A lower bound from overlapping impurity models for a 10-site piece of the triangular lattice in the Hubbard model

The sites, with one orbital each, lie on a triangular grid:

 1   2       3
   4   5   6   7
     8   9
      10

The 16 nearest-neighbour bonds are 1–2, 4–5–6–7, 8–9–10, 1–4, 2–4, 2–5, 3–6, 3–7, 4–8, 5–8, 5–9, 6–9 and 8–10. The Hamiltonian is H = −t Σ hᵢⱼ + U Σ nᵢ↑nᵢ↓, where hᵢⱼ = Σσ (c†ᵢσ cⱼσ + h.c.) hops along a bond. Here t = 1 and U = 3, so energies are in units of t.

We bound E₀, the lowest energy of this finite lattice model with 10 electrons, by writing H as small impurity models plus free electrons.

Bounds are rounded outwards (lower ones down, upper ones up). Gaps and their percentages come from the printed numbers.

The one-electron levels are −3.629, −2.130, −1.619, −0.168, 0.289, 0.863, 1, 1.561, 1.801 and 2.032, so 10 free electrons close a shell below a gap of 0.574. The best determinant found, which breaks spin symmetry with |n↑ − n↓| up to 0.72, gives −7.290 and a Lanczos vector of spin 0 over 63,504 determinants gives E₀ ≤ −8.401. The difference, 1.111, serves as the correlation energy.

Let P be the spin-summed density matrix of free electrons at a temperature τ. For τ = 1, the best of seven tried for single sites, the chemical potential is 0.21 and the occupations, each rounded from its full value, are 1.96, 1.82, 1.72, 1.19, 0.96, 0.69, 0.63, 0.41, 0.34 and 0.28. In P, site i is tied to just one other orbital, its bath fᵢ ∝ Σ Pᵢⱼcⱼ over j ≠ i. Since 3n↑n↓ = 1.5(n − 1)² + 1.5(n − 1), we take from H, for each site, the two-orbital piece 1.5(nᵢ − 1)² − vΣσ(c†ᵢσfᵢσ + h.c.) + a(nᵢ − 1) + b(Σσ f†ᵢσfᵢσ − 1), with fᵢ normalized. What remains has no interaction, and the lowest energies of all the parts add up to a lower bound, although the fᵢ overlap. A piece's lowest energy is taken over all electron numbers. Below, fᵢ is row i of 100P, rounded and without its smallest entries, for the first of the equivalent sites; v, a and b are tuned; and the slack is the piece's mean in the symmetry-averaged trial state less its bound.

sites | fᵢ ∝ | v | a | b | energy ≥ | slack
1 | 37c₂ + 35c₄ − 6c₅ − 5c₈ − 4c₉ − 2c₆ | 0.44 | −0.46 | −0.28 | −0.4133 | 0.123
2 | 37c₁ + 33c₄ + 31c₅ − 7c₈ − 6c₉ − 4c₁₀ − 2c₆ | 0.59 | −0.34 | −0.46 | −0.6521 | 0.117
3, 7 | 40c₇ + 36c₆ − 4c₅ − 4c₉ − 2c₈ | 0.53 | −0.36 | −0.38 | −0.5486 | 0.097
4 | 35c₁ + 33c₂ + 32c₈ + 29c₅ − 8c₉ − 6c₆ − 5c₁₀ | 0.68 | −0.36 | −0.57 | −0.8081 | 0.109
5 | 32c₆ + 31c₂ + 30c₉ + 29c₄ + 28c₈ − 8c₁₀ − 6c₁ − 4c₃ − 4c₇ | 0.83 | −0.5 | −0.74 | −1.0782 | 0.127
6 | 36c₃ + 36c₇ + 33c₉ + 32c₅ − 6c₄ − 6c₈ − 5c₁₀ − 2c₁ − 2c₂ | 0.72 | −0.4 | −0.61 | −0.8787 | 0.125
8 | 36c₁₀ + 32c₄ + 30c₉ + 28c₅ − 7c₂ − 6c₆ − 5c₁ − 2c₃ − 2c₇ | 0.69 | −0.5 | −0.56 | −0.8214 | 0.102
9 | 36c₁₀ + 33c₆ + 30c₅ + 30c₈ − 8c₄ − 6c₂ − 4c₁ − 4c₃ − 4c₇ | 0.67 | −0.42 | −0.55 | −0.7901 | 0.097
10 | 36c₈ + 36c₉ − 8c₅ − 5c₄ − 5c₆ − 4c₂ | 0.46 | −0.5 | −0.22 | −0.4445 | 0.107

The 10 pieces add up to at least −6.9836. H's one-body matrix less theirs has eigenvalues e = 0.1270, 0.5986, 0.7792, 0.7820, 0.7835, 0.7843, 0.7856, 1.2290, 1.4442 and 1.6365, and the remainder is Σ e(n − 1) over those orbitals. With 10 electrons Σ e(n − 1) is at least −2.810, so E₀ ≥ −2.81 − 6.9836 = −9.7936. The 10 pieces' slacks add up to 1.101, which is 79% of the 1.3926 between this and the upper bound. The pieces take so much hopping that the gap at the Fermi level shrinks from 0.574 to almost nothing in the remainder.

With P unrounded, τ sets how far the baths reach. A piece can also be a bond with its baths (orthogonalized to it and each other), any one-body terms and tuned shares of U. Each bound is found and verified in about 0.2 s for sites and 1.2 s for bonds, and gaps are shares of the correlation energy.

τ | neighbours' share of Σ Pᵢⱼ², i ≠ j | E₀ ≥ from 10 sites | gap | E₀ ≥ from 16 bonds | gap
0.1 | 79% | −10.857 | 221% | −9.146 | 67%
0.2 | 83% | −10.510 | 190% | −9.138 | 66%
0.3 | 86% | −10.271 | 168% | −9.132 | 66%
0.5 | 91% | −9.977 | 142% | −9.108 | 64%
0.7 | 95% | −9.802 | 126% | −9.073 | 60%
1 | 97% | −9.772 | 123% | −9.038 | 57%
2 | 99.6% | −9.828 | 128% | −9.090 | 62%

Without baths, the bounds and gaps are −14.212 (523%) for sites, −12.908 (406%) for bonds, −10.337 (174%) for triples and −9.585 (107%) for connected sets of four. At best, −9.038 ≤ E₀ ≤ −8.401. At other U, the best of those temperatures give:

U | best determinant | E₀ ≤ | τ | E₀ ≥ from sites | gap | τ | E₀ ≥ from bonds | gap
0.5 | −13.2447 | −13.2862 | 0.1 | −13.3938 | 259% | 0.1 | −13.3164 | 73%
1 | −11.976 | −12.142 | 0.2 | −12.541 | 240% | 0.1 | −12.251 | 66%
2 | −9.477 | −10.109 | 0.7 | −11.004 | 142% | 0.1 | −10.496 | 61%
4 | −5.580 | −7.002 | 1 | −8.789 | 126% | 1 | −7.856 | 60%
8 | −2.768 | −3.860 | 2 | −6.207 | 215% | 2 | −4.906 | 96%